Contact wells on a line

A particle on the line has H = −d²/dx² − Σgᵢδ(x − xᵢ) (ħ²/2m = 1), with g = (−3/2, 1, 3, 1/2) at the points 0, 1, 3, 4. Enclose the lowest energy E₀.

Bounds are rounded outwards (lower ones down, upper ones up). Gaps and percentages come from the rounded numbers as printed.

At fixed values v on the wells, the least ∫(ψ′² + κ²ψ²) is κv·Mv. A stretch of length L adds coth κL to M's diagonal at both ends and −1/sinh κL between them, and a half-line adds 1. So E₀ ≥ −κ² exactly when κM − diag g ≥ 0, and as no off-diagonal entry is positive it is enough that κ(Mv)ᵢ ≥ gᵢvᵢ for one positive v. Rational e^κ makes M rational.

κ = ln 7 gives (coth, 1/sinh) = (25/24, 7/24) for L = 1 and (1201/1200, 49/1200) for L = 2. With v = (1, 1, 1, 1),
  (7/4) ln 7 ≥ −3/2, as (Mv)₁ = 49/24 − 7/24 = 7/4
  (171/100) ln 7 ≥ 1, as (Mv)₂ = −7/24 + 817/400 − 49/1200 = 171/100
  (171/100) ln 7 ≥ 3, as (Mv)₃ = −49/1200 + 817/400 − 7/24 = 171/100
  (7/4) ln 7 ≥ 1/2, as (Mv)₄ = −7/24 + 49/24 = 7/4
so E₀ ≥ −ln²7 > −3.79.

κ = ln 5 gives (coth, 1/sinh) = (13/12, 5/12) for L = 1 and (313/312, 25/312) for L = 2. With v = (1, 1, 3, 1),
  (5/3) ln 5 ≥ −3/2, as (Mv)₁ = 25/12 − 5/12 = 5/3
  (223/156) ln 5 ≥ 1, as (Mv)₂ = −5/12 + 217/104 − 25/104 = 223/156
  (899/156) ln 5 ≥ 9, as (Mv)₃ = −25/312 + 651/104 − 5/12 = 899/156
  (5/6) ln 5 ≥ 1/2, as (Mv)₄ = −5/4 + 25/12 = 5/6
so E₀ ≥ −ln²5 > −2.60.

κ = ln(9/2) gives (coth, 1/sinh) = (85/77, 36/77) for L = 1 and (6577/6545, 648/6545) for L = 2. Then v = (0, 0, 3, 1) has Mv = (0, −1944/6545, 498/85, 54/77), and κv·Mv = (1494/85 + 54/77) ln(9/2) < 27 + 1/2 = Σgv². So E₀ ≤ −ln²(9/2) < −2.26.

So −2.60 ≤ E₀ ≤ −2.26, a gap of 15% of |E₀|. Numerically (uncertified) E₀ ≈ −2.298. On the same scale the lower bounds −3.79 and −2.60 miss it by 65% and 13%, and the upper by 1.7%.